A quantum Hall bilayer at total filling 2/5 of a Landau level that is 90% n = 1 and 10% n = 0, with bare Coulomb repulsion

Spin-polarized electrons, half in each of two infinite planes, are confined to a Landau level that is 90% n = 1 and 10% n = 0, at total filling ν = 2/5, with no tunnelling. Lengths are in magnetic lengths ℓ, and energies in e²/ℓ. The pair potential is v(r) = 1/r, with transform v̂(k) = 2π/k. The level's form factor is F = 1 − (9/20)x, with x = k². Between the layers it is v_o = v(√(r² + d²)), for separations d = 0.5, 1.5 and 3. We bound ε, the least interaction energy per particle less the uniform mean field, in this projected model.

Bounds are rounded outwards: lower ones and their terms down, and upper ones (the trial states' energies) up. Gaps and percentages come from the printed numbers.

A particle has on average aₘ ≥ 0 partners of relative angular momentum m in its own layer, and bₘ ≥ 0 in the other. The guiding centres Rⱼ have three nonnegative structure factors s = ⟨|Σⱼσⱼ exp(ik·Rⱼ)|²⟩/N, averaged over angles. In s₊, σ = 1 and the mean density's peak is removed; in s₋, σ = ±1 by layer; and in sₓ, σ flips the layer. With [f] = ∫s f exp(−x/2) dx, x = k² and Laguerre's Lₘ(x),

aₘ = 2/5 − 2(−1)ᵐ + ([Lₘ]₊ + [Lₘ]₋)/2, bₘ = 2/5 + ([Lₘ]₊ − [Lₘ]₋)/2, [Lₘ]ₓ = (−1)ᵐ(2 − bₘ).

The last relation holds because swapping a pair's labels is, by the statistics, swapping its positions. Likewise aₘ = 0 for even m. With U_± = F²(v̂ ± v̂_o)/(8π), ε = ε₀ + ([U₊]₊ + [U₋]₋)/2, where ε₀ = −½∫(U₊ + U₋) exp(−x/2) dx = −0.44336, rounded down. Since s ≥ 0, any W ≤ U has [W] ≤ [U], and any Y ≥ 0 has [Y] ≥ 0. A certificate is a W whose moment the constraints bound from below. Interval arithmetic proves each inequality for all x > 0.

d = 0.5.
W₊ = 0.0655L₀ + 0.014L₁ + 0.05L₂ + 0.008L₃ = 0.1375 − 0.138x + 0.074x²/2 − 0.008x³/6 ≤ U₊
W₋ = 0.0475L₀ + 0.014L₁ + 0.032L₂ + 0.004L₃ = 0.0975 − 0.09x + 0.044x²/2 − 0.004x³/6 ≤ U₋
Y = 0.001L₀ ≥ 0

x | 0.5 | 1 | 1.4 | 2.4 | 4 | 6.8 | 9.6 | 15
U₊ | 0.3615 | 0.1215 | 0.0449 | 0.0015 | 0.1094 | 0.5173 | 1.078 | 2.442
W₊ | 0.0776 | 0.0352 | 0.0132 | 0.0010 | 0.0922 | 0.4907 | 1.043 | 1.893
U₋ | 0.0632 | 0.0298 | 0.0129 | 0.0006 | 0.0506 | 0.2964 | 0.7004 | 1.826
W₋ | 0.0579 | 0.0288 | 0.0128 | −0.0010 | 0.0468 | 0.2932 | 0.6712 | 1.448
Y | 0.0010 | 0.0010 | 0.0010 | 0.0010 | 0.0010 | 0.0010 | 0.0010 | 0.0010

So [W₊]₊ + [W₋]₋ − [Y]ₓ = 0.308 − 0.275ν + 0.019b₀ + 0.028a₁ + 0.018b₂ + 0.012a₃ + 0.004b₃, and ε ≥ −0.44336 + 0.09900 = −0.34436.

d = 1.5.
W₊ = 0.0825L₀ + 0.0295L₁ + 0.049L₂ + 0.009L₃ = 0.17 − 0.1545x + 0.076x²/2 − 0.009x³/6 ≤ U₊
W₋ = 0.0805L₀ + 0.0295L₁ + 0.048L₂ + 0.009L₃ = 0.167 − 0.1525x + 0.075x²/2 − 0.009x³/6 ≤ U₋
Y = 0.001L₀ ≥ 0

x | 0.5 | 1 | 1.7 | 2 | 4 | 7.3 | 8 | 15
U₊ | 0.2859 | 0.0925 | 0.0121 | 0.0020 | 0.0840 | 0.4915 | 0.6061 | 2.141
W₊ | 0.1021 | 0.0520 | 0.0098 | 0.0010 | 0.0640 | 0.4836 | 0.5980 | 1.340
U₋ | 0.1388 | 0.0588 | 0.0091 | 0.0016 | 0.0760 | 0.4747 | 0.5889 | 2.128
W₋ | 0.0999 | 0.0505 | 0.0088 | 0 | 0.0610 | 0.4686 | 0.5790 | 1.255
Y | 0.0010 | 0.0010 | 0.0010 | 0.0010 | 0.0010 | 0.0010 | 0.0010 | 0.0010

So [W₊]₊ + [W₋]₋ − [Y]ₓ = 0.364 − 0.34ν + 0.003b₀ + 0.059a₁ + 0.001b₂ + 0.018a₃, and ε ≥ −0.44336 + 0.11400 = −0.32936.

d = 3.
W₊ = 0.086L₀ + 0.0325L₁ + 0.05L₂ + 0.0095L₃ = 0.178 − 0.161x + 0.0785x²/2 − 0.0095x³/6 ≤ U₊
W₋ = W₊ ≤ U₋
Y = 0.001L₀ ≥ 0

x | 0.5 | 1 | 1.7 | 1.8 | 4 | 7.5 | 7.7 | 10
U₊ | 0.2378 | 0.0794 | 0.0108 | 0.0068 | 0.0802 | 0.5151 | 0.5476 | 0.9685
W₊ | 0.1071 | 0.0547 | 0.0100 | 0.0061 | 0.0607 | 0.5103 | 0.5426 | 0.9097
U₋ | 0.1869 | 0.0719 | 0.0104 | 0.0066 | 0.0798 | 0.5148 | 0.5473 | 0.9684
Y | 0.0010 | 0.0010 | 0.0010 | 0.0010 | 0.0010 | 0.0010 | 0.0010 | 0.0010

So [W₊]₊ + [W₋]₋ − [Y]ₓ = 0.374 − 0.356ν + 0.001b₀ + 0.065a₁ + 0.019a₃, and ε ≥ −0.44336 + 0.11580 = −0.32756.

Upper bounds come from Hartree–Fock states. In a coherent one every electron is in the layers' even superposition, and in a staggered one each layer has its own shifted copy of the pattern.

State | d = 0.5 | d = 1.5 | d = 3
coherent uniform occupation | −0.1505 | −0.1293 | −0.1156
coherent stripes | −0.2856 (period 4.8) | −0.2498 (period 4.9) | −0.2216 (period 4.8)
coherent triangular Wigner crystal | −0.2953 | −0.2586 | −0.2293
coherent triangular crystal of 2-particle bubbles | −0.2931 | −0.2568 | −0.2276
coherent triangular crystal of 3-particle bubbles | −0.2728 | −0.2415 | −0.2151
staggered stripes | −0.2785 (period 8.9) | −0.2564 (period 5.7) | −0.2546 (period 5.3)
staggered triangular Wigner crystal | −0.2951 | −0.2932 | −0.2923
staggered square Wigner crystal | −0.2996 | −0.2924 | −0.2896
staggered square crystal of 2-particle bubbles | −0.2841 | −0.2512 | −0.2323

Optimized lower bounds follow, first from the pair constraints up to a given m, and last with one group of them left out.

Constraints | d = 0.5 | d = 1.5 | d = 3 | Time
s ≥ 0 alone | −0.4434 | −0.4434 | −0.4434 | –
m ≤ 1 | −0.4434 | −0.4434 | −0.4434 | 0.08 s
m ≤ 3 | −0.3411 | −0.3263 | −0.3250 | 0.1 s
m ≤ 5 | −0.3393 | −0.3172 | −0.3136 | 0.2 s
m ≤ 7 | −0.3393 | −0.3165 | −0.3120 | 0.2 s
m ≤ 11 | −0.3386 | −0.3163 | −0.3119 | 0.3 s
m ≤ 15 | −0.3384 | −0.3160 | −0.3117 | 0.4 s
m ≤ 19 | −0.3383 | −0.3160 | −0.3115 | 0.7 s
m ≤ 19 without the statistics' zeros | −0.3384 | −0.3162 | −0.3117 | –
m ≤ 18 without aₘ ≥ 0 | −0.3520 | −0.3447 | −0.3444 | –
m ≤ 19 without bₘ ≥ 0 | −0.3552 | −0.3182 | −0.3119 | –
m ≤ 19 without sₓ ≥ 0 | −0.3383 | −0.3160 | −0.3115 | –

With gaps relative to the best trial energy:
At d = 0.5, −0.3383 ≤ ε ≤ −0.2996 (13%).
At d = 1.5, −0.3160 ≤ ε ≤ −0.2932 (7.8%).
At d = 3, −0.3115 ≤ ε ≤ −0.2923 (6.6%).

The first amplitudes at the relaxations' optima are uncertified, and 0 means under 0.0005.

m | 0 | 1 | 2 | 3 | 4 | 5 | 6 | 7
pseudopotential Vₘ in a layer | 0.622 | 0.441 | 0.433 | 0.310 | 0.261 | 0.231 | 0.209 | 0.193
d = 0.5, Vₘ across | 0.515 | 0.405 | 0.361 | 0.298 | 0.256 | 0.228 | 0.207 | 0.191
d = 0.5, aₘ | 0 | 0 | 0 | 0 | 0 | 1.76 | 0 | 0.48
d = 0.5, bₘ | 0 | 0.49 | 0 | 0 | 0.65 | 3.70 | 0 | 0
d = 1.5, Vₘ across | 0.375 | 0.324 | 0.287 | 0.256 | 0.231 | 0.211 | 0.195 | 0.182
d = 1.5, aₘ | 0 | 0 | 0 | 0 | 0 | 0 | 0 | 1.89
d = 1.5, bₘ | 0 | 0.73 | 0 | 0 | 1.20 | 2.46 | 0 | 0
d = 3, Vₘ across | 0.258 | 0.237 | 0.219 | 0.203 | 0.190 | 0.179 | 0.170 | 0.161
d = 3, aₘ | 0 | 0 | 0 | 0 | 0 | 0 | 0 | 0.88
d = 3, bₘ | 0 | 0 | 0.83 | 2.31 | 0 | 0 | 0 | 0